Weighted Anderson clusters for a spin-(½, ½, 3/2) Heisenberg strip with three sites, two triangles and two squares per cell

Each cell n ∈ ℤ has spins aₙ, bₙ and cₙ of lengths ½, ½ and 3/2 (ħ = 1), and

H = Σₙ [aₙ·bₙ + bₙ·cₙ + aₙ·aₙ₊₁ + cₙ·cₙ₊₁ + 2 (aₙ·bₙ₊₁ + bₙ·cₙ₊₁ + cₙ·aₙ₊₂)].

Bound the ground-state energy per cell, e, by sharing each coupling among its copies in a finite cluster, equally and then optimally.

Gaps come from the printed, rounded bounds.

If the translates of K add up to H, then e is at least K's lowest level. All bounds are verified and rounded outwards. On the consecutive sites c₁, a₂, b₂, c₂, a₃, b₃, c₃ (written c₁…c₃), equal shares give

K = (1/2) (a₂·b₂ + a₃·b₃ + b₂·c₂ + b₃·c₃ + c₁·c₂ + c₂·c₃) + a₂·a₃ + 2 (a₂·b₃ + b₂·c₃ + c₁·a₃).

The lowest sectors of K begin at −9.2534 for total spin ½ (29 multiplets), −8.460 for 3/2 (46), −7.125 for 5/2 (45) and −5.229 for 7/2 (32). So e ≥ −9.254.

The lowest multiplet has ⟨a₂·b₂⟩ = −0.15 and ⟨a₃·b₃⟩ = 0.10; ⟨b₂·c₂⟩ = 0.55 and ⟨b₃·c₃⟩ = −0.54; ⟨c₁·c₂⟩ = −2.97 and ⟨c₂·c₃⟩ = −2.69. To first order, moving part of a positive coupling to a copy with a higher mean raises the level, though the joint optimum need not follow this for every copy. Optimizing and rounding gives

K = 0.75 a₂·b₂ + 0.25 a₃·b₃ + 1.75 b₂·c₂ − 0.75 b₃·c₃ + a₂·a₃ + 0.25 c₁·c₂ + 0.75 c₂·c₃ + 2 a₂·b₃ + 2 b₂·c₃ + 2 c₁·a₃.

The lowest sectors of K begin at −8.6105 for total spin ½, −8.285 for 3/2, −7.389 for 5/2 and −6.094 for 7/2. So e ≥ −8.611. This cluster's −8.597 in the table below uses the shares before rounding.

Matrix-product states of bond dimension χ give e ≤ −5.007 (χ = 2), −5.60999 (χ = 4), −6.213 (χ = 8), −6.364 (χ = 16), −6.439 (χ = 32) and −6.488 (χ = 48). For 7 of the 12 clusters tried, picked by their results, the table has the lower bound with equal shares, that level's total spin, and the bound with optimized shares. A gap is the distance to −6.488 as a fraction of |e| ≈ 6.488.

cluster | spins | states | equal shares | total spin | gap | optimized | gap | time
c₁…c₃ | 7 | 1024 | −9.254 | ½ | 43% | −8.597 | 33% | 0.1 s
a₁…b₃ | 8 | 1024 | −9.483 | 0 | 46% | −8.600 | 33% | 0.1 s
b₁…c₃ | 8 | 2048 | −8.734 | 1 | 35% | −8.155 | 26% | 0.2 s
c₁…a₄ | 8 | 2048 | −9.002 | 1 | 39% | −8.304 | 28% | 0.2 s
c₁…b₄ | 9 | 4096 | −8.532 | 3/2 | 32% | −7.554 | 16% | 0.4 s
c₁…c₄ | 10 | 16384 | −7.911 | 0 | 22% | −7.234 | 11% | 2 s
a₁…b₄ | 11 | 16384 | −7.627 | 3/2 | 18% | −7.016 | 8.1% | 2 s

So −7.016 ≤ e ≤ −6.488. The lower bound comes from the row a₁…b₄, by a separate certificate that is not printed. Optimized, c₁…b₄ already beats the −7.627 of eleven spins with equal shares. On b₁…c₃ optimizing gains 0.579. With the rest kept equal, reweighting aₙ·bₙ, bₙ·cₙ and cₙ·cₙ₊₁ alone recovers 97% of the unrounded gain; bₙ·cₙ₊₁ alone, 0.7% (separate gains need not add up).

On a₁…b₄, the rounded shares below, listed from left to right, prove e ≥ −7.020. This cluster's −7.016 in the table above uses the shares before rounding. At the optimum, some state of the lowest level gives all copies of a term one mean. The means are uncertified.

term | copies' means at equal shares | new shares | common mean at the optimum | trial state
aₙ·bₙ | −0.29, −0.14, 0.14, 0.17 | 0.41, −0.04, −0.05, 0.68 | 0.031 | −0.039
bₙ·cₙ | 0.64, 0.47, −0.89 | 0.65, 0.37, −0.02 | 0.393 | 0.421
aₙ·aₙ₊₁ | −0.44, −0.16, −0.21 | 0.11, 0.39, 0.5 | −0.164 | −0.216
cₙ·cₙ₊₁ | −2.46, −2.23 | 0.53, 0.47 | −2.233 | −1.918
aₙ·bₙ₊₁ | 0.10, −0.46, −0.29 | 0.78, 0.01, 1.21 | −0.336 | −0.071
bₙ·cₙ₊₁ | −1.10, −1.24 | 1.01, 0.99 | −1.103 | −1.187
cₙ·aₙ₊₂ | −1.16, −1.12 | 1.13, 0.87 | −1.083 | −1.111

Periodic rings have the uncertified energies per cell −5.8772 for 3 cells (above [−7.016, −6.488]) and −6.3249 for 4 (above).

With coupling J on aₙ·bₙ₊₁, bₙ·cₙ₊₁ and cₙ·aₙ₊₂, the cluster c₁…c₃ has these rounded best shares. The upper bounds use χ ≤ 16.

J | equal-share bound | shares of aₙ·bₙ | bₙ·cₙ | cₙ·cₙ₊₁ | e ≥ | e ≤
0.5 | −4.878 | 0.25, 0.75 | 0.75, 0.25 | 0.5, 0.5 | −4.469 | −3.994
1 | −6.203 | 0.2, 0.8 | 1.2, −0.2 | 0.3, 0.7 | −5.531 | −4.305
3 | −12.432 | 1.5, −0.5 | 2, −1 | 0.25, 0.75 | −11.701 | −8.720
4 | −15.646 | 2, −1 | 2.5, −1.5 | 0.25, 0.75 | −14.838 | −11.156